Free energy of the three-state Potts antiferromagnet in a field on the honeycomb lattice

The infinite honeycomb lattice has sites A and B in each cell (x,y). The bonds are A–B, A–B(−1,0), A–B(0,−1) and their translates, where a bare letter means cell 0. Each site has a colour a, b or c. δᵢⱼ is 1 for equal colours, uᵢ is 1 for colour a, and both are otherwise 0. The Boltzmann weight has a factor (1/6)^δᵢⱼ for each bond and (3/4)^uᵢ for each site. Z sums these weights on a box of N sites with free boundaries. Bound p = lim (ln Z)/N, which is −βf per site.

Bounds are rounded outwards (lower ones down, upper ones up). Gaps and percentages come from the printed numbers.

Give the states a, b, c independent probabilities (5/24, 1/72, 7/9) on A; (5/24, 7/9, 1/72) on B. By Gibbs–Bogoliubov, p is at least any state's entropy plus its mean log weight, here 0.5817 + 0.0975 ln(1/6) + (5/24) ln(3/4), so p ≥ 0.3470.

Order the sites by y, then x, then letter, and write the weight as a product of one factor W per site, which depends on that site and on a few earlier ones, its shield. Summing over the last site turns its W into a number R(shield), and so on backwards, so each site multiplies Z by between min R and max R. Moving a positive factor from some sites in one W to their translates in another leaves p unchanged, and can make R more even. Each site is numbered 0, and its shield 1, 2, … is the first k of its list, but always includes those before the semicolon, with which it interacts.
A: B(−1,0), B(0,−1); B(1,−1), B(2,−1), B(3,−1), B(−2,0), B(4,−1)
B: A; B(1,−1), B(−1,0), B(2,−1), B(3,−1), B(−2,0), B(4,−1)
Shield states are listed up to exchanging b and c.

With nothing moved, only the sites that interact with site 0 matter.
A: W = (1/6)^(δ₀₁ + δ₀₂) · (3/4)^u₀, so R(aa) = 1/48 + 2 = 97/48, R(ab) = R(ba) = 1/8 + 1/6 + 1 = 31/24, R(bb) = 3/4 + 1/36 + 1 = 16/9, R(bc) = 3/4 + 2×1/6 = 13/12.
B: W = (1/6)^δ₀₁ · (3/4)^u₀, so R(a) = 1/8 + 2 = 17/8, R(b) = 3/4 + 1/6 + 1 = 23/12.
Hence 13/12 × 23/12 ≤ e^(2p) ≤ 97/48 × 17/8, and 0.365 ≤ p ≤ 0.729.

At k = 1, move factors from 1 of A to 0 of B and 1 of B to 0 of A.
A: W = (1/6)^(δ₀₁ + δ₀₂) · (3/4)^u₀ · (8/9)^u₁ · (12/11)^u₀, so R(aa) = 2/99 + 2×8/9 = 178/99, R(ab) = 4/33 + 4/27 + 8/9 = 344/297, R(ba) = 3/22 + 1/6 + 1 = 43/33, R(bb) = 9/11 + 1/36 + 1 = 731/396, R(bc) = 9/11 + 2×1/6 = 38/33.
B: W = (1/6)^δ₀₁ · (3/4)^u₀ · (9/8)^u₀ · (11/12)^u₁, so R(a) = 33/256 + 2×11/12 = 1507/768, R(b) = 27/32 + 1/6 + 1 = 193/96.
Hence 38/33 × 1507/768 ≤ e^(2p) ≤ 731/396 × 193/96, and 0.407 ≤ p ≤ 0.656.

At k = 2, move factors from 1,2 of A to 0,2 of B; 1 of A to 0 of B; 2 of A to 0 of B and 1 of B to 0 of A.
A: W = (1/6)^(δ₀₁ + δ₀₂) · (3/4)^u₀ · (2/3)^δ₁₂ · (10/11)^(u₁ + u₂) · (25/24)^u₀, so R(aa) = 0.012 + 2×0.551 = 1.114, R(ab) = R(ba) = 0.118 + 0.152 + 0.909 = 1.179, R(bb) = 0.5208 + 0.0185 + 0.6667 = 1.206, R(bc) = 0.781 + 2×0.167 = 1.115.
B: W = (1/6)^δ₀₁ · (3/4)^u₀ · (3/2)^δ₀₂ · (11/10)^(2u₀) · (24/25)^u₁, so R(aa) = 0.218 + 2×0.960 = 2.138, R(ab) = 0.145 + 1.440 + 0.960 = 2.545, R(ba) = 1.361 + 0.167 + 1 = 2.528, R(bb) = 0.908 + 0.250 + 1 = 2.158, R(bc) = 0.9075 + 0.1667 + 1.5000 ≈ 2.574.
Hence, rounding outwards, 1.113 × 2.137 ≤ e^(2p) ≤ 1.207 × 2.575, and 0.433 ≤ p ≤ 0.567.

At k = 3, move factors from 1,2 of A to 0,2 of B; 2,3 of A to 3,0 of B; 1,2 of B to 0,3 of A; 1,3 of B to 0,1 of A; 1 of A to 0 of B and 2 of A to 0 of B.
A: W = (1/6)^(δ₀₁ + δ₀₂) · (3/4)^u₀ · (2/3)^δ₁₂ · (15/16)^δ₂₃ · (11/13)^δ₀₃ · (43/44)^δ₀₁ · (7/8)^u₁ · (15/17)^u₂, so R(aaa) = 0.9734, R(aab) = 0.0105 + 0.4355 + 0.5147 = 0.9607, R(aba) = 1.111, R(abb) = 1.036, R(abc) = 0.9931, R(baa) = 1.049, R(bab) = 0.110 + 0.122 + 0.882 = 1.114, R(bac) = 1.001, R(bba) = 1.108, R(bbb) = 1.108, R(bbc) = 1.082, R(bca) = 0.9642, R(bcb) = 1.054, R(bcc) = 0.9880.
B: W = (1/6)^δ₀₁ · (3/4)^u₀ · (3/2)^δ₀₂ · (16/15)^δ₀₃ · (13/11)^δ₁₂ · (44/43)^δ₁₃ · (8/7)^u₀ · (17/15)^u₀, so R(aaa) = 2.732, R(aab) = 2.729, R(aba) = 2.735, R(abb) = 0.162 + 1.600 + 1 = 2.762, R(abc) = 2.729, R(baa) = 2.721, R(bab) = 2.696, R(bac) = 1.45714 + 0.16667 + 1.06667 ≈ 2.690, R(bba) = 2.702, R(bbb) = 2.707, R(bbc) = 2.704, R(bca) = 2.703, R(bcb) = 2.711, R(bcc) = 2.738.
Hence, rounding outwards, 0.9607 × 2.690 ≤ e^(2p) ≤ 1.115 × 2.762, and 0.474 ≤ p ≤ 0.563.

Next, arbitrary moved factors are optimized for each side separately, the lower one by a local search. The upper bound is then the Markov entropy decomposition, which replaces the entropy per site by that of a site given its shield. Gaps are relative to Δ = p − 0.1068, the gain over uniformly random states, which is 0.415 at the midpoint of the best bounds.
k | shield states | p ≥ | p ≤ | gap/Δ | time
1 | 7 | 0.455 | 0.648 | 47% | 0.1 s
2 | 10 | 0.477 | 0.547 | 17% | 0.2 s
3 | 28 | 0.506 | 0.542 | 8.7% | 0.4 s
4 | 82 | 0.5168 | 0.5255 | 2.1% | 0.4 s
5 | 244 | 0.5191 | 0.5249 | 1.4% | 0.6 s
6 | 730 | 0.5205 | 0.5224 | 0.46% | 4 s
7 | 2,188 | 0.5209 | 0.5222 | 0.31% | 46 s

Adding B(2,−1) for A and B(2,−1) for B at k = 4 divides the gap by 4.1, while adding B(3,−1) for A and B(3,−1) for B at k = 5 removes 33% of it. The Bethe approximation, 0.5178, lies 0.75% of Δ below the best lower bound. At k = 5, the upper bound is 0.729 with nothing moved, 0.6479 with one-site factors, 0.5304 with pairs, 0.5250 with triples and 0.5249 with four-site factors, as with all factors.

The local distribution that attains the k = 7 upper bound has, uncertified, ⟨δᵢⱼ⟩ = 0.072 and ⟨uᵢ⟩ = 0.308, against 0.065 and 0.208 in the product state. With the weight (3/4)^(uᵢ) changed to w^(uᵢ), the bounds on p are these.
w | product state ≥ | k = 5 ≥ | k = 5 ≤
2/5 | 0.234 | 0.339 | 0.353
3/5 | 0.303 | 0.4516 | 0.4590
2/3 | 0.323 | 0.4830 | 0.4895
3/4 | 0.347 | 0.5191 | 0.5249
4/5 | 0.360 | 0.5393 | 0.5449
5/6 | 0.369 | 0.5523 | 0.5577
10/11 | 0.388 | 0.5804 | 0.5856